Ground-state bootstrap of a triangle of quartic oscillators

On the whole of ℝ³, with ħ = 1, H = ½(p_x² + p_y² + p_z²) + V and
  V = 0.1(x⁴ + y⁴ + z⁴) + 0.5(y − z)⁴ + 2[(x² − y²)² + (x² − z²)²].
Bound the ground energy E₀ on both sides.

Bounds, including derived ones, are rounded outwards (lower ones down, upper ones up). Widths and growth factors come from the printed numbers, and keep two significant digits.

Expanded, V = 4.1x⁴ − 4x²y² − 4x²z² + 2.6y⁴ − 2y³z + 3y²z² − 2yz³ + 2.6z⁴. The ground state is invariant under x → −x, (y, z) → (−y, −z) and (y, z) → (z, y). The partial derivatives of V are
  V_x = 16.4x³ − 8xy² − 8xz²
  V_y = −8x²y + 10.4y³ − 6y²z + 6yz² − 2z³
  V_z = −8x²z − 2y³ + 6y²z − 6yz² + 10.4z³
Stationarity, ⟨[H, O]⟩ = 0, gives
  O = xp_x: ⟨p_x²⟩ = 16.4⟨x⁴⟩ − 8⟨x²y²⟩ − 8⟨x²z²⟩
  O = yp_y: ⟨p_y²⟩ = −8⟨x²y²⟩ + 10.4⟨y⁴⟩ − 6⟨y³z⟩ + 6⟨y²z²⟩ − 2⟨yz³⟩
So E₀ = ⟨ε⟩, with ε = 12.3x⁴ − 12x²y² − 12x²z² + 7.8y⁴ − 6y³z + 9y²z² − 6yz³ + 7.8z⁴.

Every state has ⟨O†O⟩ ≥ 0, and the ground state also has ⟨O†[H, O]⟩ ≥ 0, as O cannot lower its energy. For O = ∂_x + W, with a polynomial W, these are ⟨P⟩ ≥ 0 and ⟨N⟩ ≥ 0, where
  P = xV_x + W² − W_x, N = ½V_xx − 2WV_x + 0.5|∇W|², and likewise in the other variables.

From below:
  O = ∂_x + 0.8x: P₁ = 16.4x⁴ − 8x²y² − 8x²z² + 0.64x² − 0.8
  O = ∂_y + 1.2y − 0.6z: P₂ = −8x²y² + 10.4y⁴ − 6y³z + 6y²z² − 2yz³ + 1.44y² − 1.44yz + 0.36z² − 1.2
  O = ∂_z − 0.6y + 1.2z: P₃ = −8x²z² − 2y³z + 6y²z² − 6yz³ + 10.4z⁴ + 0.36y² − 1.44yz + 1.44z² − 1.2
  ε − 0.5P₁ − 0.5P₂ − 0.5P₃ = 4.1x⁴ − 4x²y² − 4x²z² + 2.6y⁴ − 2y³z + 3y²z² − 2yz³ + 2.6z⁴ − 0.32x² − 0.9y² + 1.44yz − 0.9z² + 1.6
This equals 1.16 + vᵀGv, where the positive pivots of G's Gaussian elimination show that it is a sum of squares:
  v = (z², yz, y², x², 1), G = [2.6, −1, 0.8, −2, −0.45; −1, 1.4, −1, 0, 0.72; 0.8, −1, 2.6, −2, −0.45; −2, 0, −2, 4.1, −0.16; −0.45, 0.72, −0.45, −0.16, 0.44], pivots ≈ 2.6, 1.0, 1.9, 0.042, 0.045
Hence E₀ ≥ 1.16.

From above:
  O = ∂_x + 9.6x: N₄ = −314.88x⁴ + 153.6x²y² + 153.6x²z² + 24.6x² − 4y² − 4z² + 46.08
  O = ∂_y + 6.8y + z: N₅ = 108.8x²y² + 16x²yz − 141.44y⁴ + 60.8y³z − 69.6y²z² + 15.2yz³ + 4z⁴ − 4x² + 15.6y² − 6yz + 3z² + 23.62
  O = ∂_z + y + 6.8z: N₆ = 16x²yz + 108.8x²z² + 4y⁴ + 15.2y³z − 69.6y²z² + 60.8yz³ − 141.44z⁴ − 4x² + 3y² − 6yz + 15.6z² + 23.62
  −ε − 0.06N₄ − 0.07N₅ − 0.07N₆ = 6.5928x⁴ − 4.832x²y² − 2.24x²yz − 4.832x²z² + 1.8208y⁴ + 0.68y³z + 0.744y²z² + 0.68yz³ + 1.8208z⁴ − 0.916x² − 1.062y² + 0.84yz − 1.062z² − 6.0716
This equals −9.5 + vᵀGv:
  v = (z², yz, y², x², 1), G = [1.8208, 0.34, 0.25, −2.416, −0.531; 0.34, 0.244, 0.34, −1.12, 0.42; 0.25, 0.34, 1.8208, −2.416, −0.531; −2.416, −1.12, −2.416, 6.5928, −0.458; −0.531, 0.42, −0.531, −0.458, 3.4284], pivots ≈ 1.8, 0.18, 1.3, 0.15, 0.13
Hence E₀ ≤ 9.5.

Give weight 1 to x, y and z and weight 2 to each momentum. Both conditions, for all O up to a total weight, and stationarity, for products of two such O, form a semidefinite program in the moments. Its least and greatest ⟨H⟩ bound E₀, and its duals are checked exactly. The width between the bounds is relative to the zero-point energy, E₀ − min V ≈ 2.63.

constraints | free moments | lower | upper | width | seconds
⟨V⟩ with position moments only | 9 | 0 | none | — | 0.05
weight 2, without ⟨O†[H, O]⟩ ≥ 0 | 9 | 1.21 | none | — | 0.05
weight 2 (13 operators) | 9 | 1.21 | 8.64 | 2.8 | 0.1
weight 3 (32 operators) | 22 | 2.607 | 2.90 | 0.11 | 0.1
weight 4 (71 operators) | 43 | 2.62832 | 2.6376 | 0.0035 | 0.4
weight 5 (140 operators) | 81 | 2.6289425 | 2.629015 | 2.8×10⁻⁵ | 2
weight 6 (259 operators) | 137 | 2.62894993 | 2.62895083 | 3.4×10⁻⁷ | 18

Trial states give E₀ ≤ 2.709 (Hartree product) and E₀ ≤ 2.62895018 (24 oscillator states a variable). The bootstrap's upper bound passes the first at weight 4.

With constraints left out at weight 4, each bound's distance from the opposite end of the best interval, [2.62894993, 2.62895018], grows by the factor in brackets:

restriction | lower | upper
momenta appear in no product | 2.590 (×62) | 7.20 (×530)
no O above weight 2 mixes variables | 2.24 (×620) | 3.49 (×100)
no O above weight 2 mixes three variables | 2.62818 (×1.2) | 2.642 (×1.5)
⟨O†O⟩ only without momenta | 1.66 (×1500) | 3.23 (×69)
no O of weight 4 acts on x | 2.616 (×21) | 2.78 (×17)

The same constraints bound other means. The further columns are uncertified.

mean of | certified at weight 4 | a loose optimum at weight 2, without ⟨O†[H, O]⟩ ≥ 0 | Hartree product state
x² | [0.2234, 0.2273] | 0.5944 | 0.22
y² | [0.2347, 0.2370] | 0.57 | 0.21
x²y² | [0.0602, 0.0620] | 0.54 | 0.046
yz | [0.0489, 0.0512] | 0.29 | 0 within 10⁻⁴
x⁴ | [0.1317, 0.1338] | 0.5479 | 0.12
p_x² | [1.195, 1.207] | 0.42 | 1.22

The loose optimum has ⟨x⁴⟩/⟨x²⟩² = 1.55, while the true ratio is in [2.54, 2.69]. O = y + z + 0.15x²y + 0.15x²z − 0.1y³ − 0.02y²z − 0.02yz² − 0.1z³ has zero mean, ⟨O[H, O]⟩ ≤ 0.9326 and ⟨O²⟩ ≥ 0.536, so E₁ − E₀ ≤ 1.740 (diagonalization gives 1.719). The variance of x is at least 0.223, so the dipole sum rule makes its polarizability at least 4 × 0.223² ≥ 0.198.